Where are the electrons of U⁺?

The uranium ion U⁺ has 91 electrons and a fixed nucleus, with H = Σᵢ(−½∇ᵢ² − 92/rᵢ) + W (continuum, nonrelativistic, atomic units), where W sums 1/rᵢⱼ over 4095 pairs. Let n count the electrons within R of the nucleus. Bound ⟨n⟩ in an exact ground state, of energy E, for R = 0.022, 0.074, 0.2, 0.55 and 3 bohr.

Bounds are rounded outwards (lower ones down, upper ones up). The gap and percentages come from the printed numbers.

The Hartree–Fock determinant [Rn] 5f⁴ 6d ⁶L gives E ≤ −25664. So for any number t, a lower bound L on H + tn gives, in the ground state, t⟨n⟩ ≥ L − E ≥ L + 25664. Smearing the 91 electrons to Gaussians of width s lowers their repulsion, and their difference from a screening charge (charges q shaped like exp(−r²/a²)) has a positive Coulomb energy. Dropping that square gives Onsager's inequality W ≥ Σᵢu(rᵢ) − D, with u(r) = maxₛ[Σq erf(r/√(a² + s²))/r − 1/(√(2π)s)] and D = ΣΣqq′/√(π(a² + a′²)). That leaves independent electrons, whose lowest levels we add up. At t = 0, (q, a) = (4, 0.024), (15.4, 0.087), (38.5, 0.27), (31.6, 0.91) gives D ≤ 9954.63 (the unrounded sum of self-energies near 266, 1088, 2190, 438 and cross terms near 770, 641, 157, 2358, 601, 1446). At a few radii, with one term for each Gaussian and the smeared electron's self-energy last, adding the terms as rounded:

r | best s | u(r) | screened charge 92 − ru
0.01 | 0.012 | 161 + 197 + 161 + 39 − 33 = 525 | 86.8
0.03 | 0.017 | 113 + 189 + 160 + 39 − 23 = 478 | 77.7
0.1 | 0.035 | 40.0 + 133.7 + 152.7 + 39.0 − 11.4 = 354.0 | 56.6
0.3 | 0.083 | 13.3 + 51.3 + 111.3 + 37.7 − 4.8 = 208.8 | 29.4
1 | 0.30 | 4.00 + 15.40 + 38.48 + 27.18 − 1.33 = 83.73 | 8.3
3 | 1.2 | 1.33 + 5.13 + 12.83 + 10.48 − 0.33 = 29.44 | 3.7

Lower bounds on the filled levels of −½∇² − 92/r + u are 1s² −3722.42, 2s² −650.41, 2p⁶ −631.02, 3s² −165.56, 3p⁶ −155.67, 3d¹⁰ −136.77, 4s² −42.50, 4p⁶ −37.85, 4d¹⁰ −29.07, 4f¹⁴ −16.85, 5s² −9.67, 5p⁶ −7.82, 5d¹⁰ −4.54, 6s² −1.82, 6p⁶ −1.36, 5f⁵ −0.85, so E ≥ −16131.03 − 9954.63 ≥ −26086. That gap, 422 or 1.6% of the upper bound's size, gets divided by t, so t can't be small, while a large t distorts the atom.

The term tn is a barrier of radius R for t > 0, which bounds the count from below, and a well for t < 0, which bounds it from above. The screening is refitted each time. The table has the best t tried from a round series, and, if that gives information, a smaller and a larger one.

R | t | L | count
0.022 | 1000 | −24170 | ≥ 1.4
0.022 | 2000 | −22487 | ≥ 1.5
0.022 | 5000 | −19260 | ≥ 1.2
0.022 | −700 | −27574 | ≤ 2.8
0.022 | −1500 | −29450 | ≤ 2.6
0.022 | −3000 | −33654 | ≤ 2.7
0.074 | 150 | −24642 | ≥ 6.8
0.074 | 300 | −23320 | ≥ 7.8
0.074 | 700 | −20528 | ≥ 7.3
0.074 | −150 | −27664 | ≤ 13.4
0.074 | −300 | −29396 | ≤ 12.5
0.074 | −700 | −34911 | ≤ 13.3
0.2 | 70 | −24168 | ≥ 21.3
0.2 | 150 | −22238 | ≥ 22.8
0.2 | 300 | −19774 | ≥ 19.6
0.2 | −50 | −27595 | ≤ 38.7
0.2 | −100 | −29264 | ≤ 36.0
0.2 | −200 | −33105 | ≤ 37.3
0.55 | 20 | −24914 | ≥ 37.5
0.55 | 50 | −23401 | ≥ 45.2
0.55 | 100 | −21582 | ≥ 40.8
0.55 | −20 | −27330 | ≤ 83.3
0.55 | −50 | −29434 | ≤ 75.4
0.55 | −100 | −33643 | ≤ 79.8
3 | 20 | −24560 | ≥ 55.2
3 | 50 | −22729 | ≥ 58.7
3 | 100 | −20346 | ≥ 53.1
3 | −700 | −89785 | ≤ 91.7 (no information)

For the barrier of height 50 and radius 0.55, (q, a) = (3.7, 0.023), (14.7, 0.083), (19.5, 0.22), (49.9, 0.85) gives D ≤ 8055.21 and, per electron, the lower bounds 1s² −3713.98, 2s² −641.14, 2p⁶ −622.05, 3s² −152.19, 3p⁶ −142.78, 3d¹⁰ −124.98, 4s² −22.37, 4p⁶ −18.66, 4d¹⁰ −12.31, 5s² −10.62, 5p⁶ −8.38, 4f¹⁴ −5.33, 5d¹⁰ −4.04, 6s² −2.75, 6p⁶ −2.22, 6d⁵ −1.37, so H + tn ≥ −15345.41 − 8055.21 ≥ −23401. Hence ⟨n⟩ ≥ (−23401 + 25664)/50 ≥ 45.2. Keeping the screening of t = 0 would give only 36.0.

For the well of depth 50 and radius 0.55, (q, a) = (3.7, 0.023), (15.5, 0.083), (43.9, 0.29), (27.6, 0.47) gives D ≤ 12348.69 and, per electron, the lower bounds 1s² −3732.64, 2s² −662.31, 2p⁶ −642.58, 3s² −180.70, 3p⁶ −170.58, 3d¹⁰ −151.05, 4s² −62.33, 4p⁶ −57.49, 4d¹⁰ −48.29, 4f¹⁴ −35.42, 5s² −8.69, 5p⁶ −6.49, 5d¹⁰ −2.79, 5g¹³ −0.85, so H + tn ≥ −17084.41 − 12348.69 ≥ −29434. Hence ⟨n⟩ ≤ (−29434 + 25664)/(−50) ≤ 75.4. Keeping the screening of t = 0 would give only 81.1.

Taking the best rows, and that the count lies between 0 and 91:

R | subshells with ⟨r⟩ < R | determinant's count | certified count | enclosed charge 92 − ⟨n⟩
0.022 | 1s | 2.0 | 1.5 to 2.6 | 89.4 to 90.5
0.074 | 1s 2s 2p | 10.0 | 7.8 to 12.5 | 79.5 to 84.2
0.2 | 1s 2s 2p 3s 3p 3d | 28.5 | 22.8 to 36.0 | 56.0 to 69.2
0.55 | 1s 2s 2p 3s 3p 3d 4s 4p 4d 4f | 59.8 | 45.2 to 75.4 | 16.6 to 46.8
3 | 1s 2s 2p 3s 3p 3d 4s 4p 4d 4f 5s 5p 5d 5f 6s 6p 6d | 90.0 | 58.7 to 91.0 | 1.0 to 33.3

The intervals span 55%, 47%, 46%, 51% and 36% of the determinant's counts. On average at most 32.3 electrons lie beyond 3 bohr.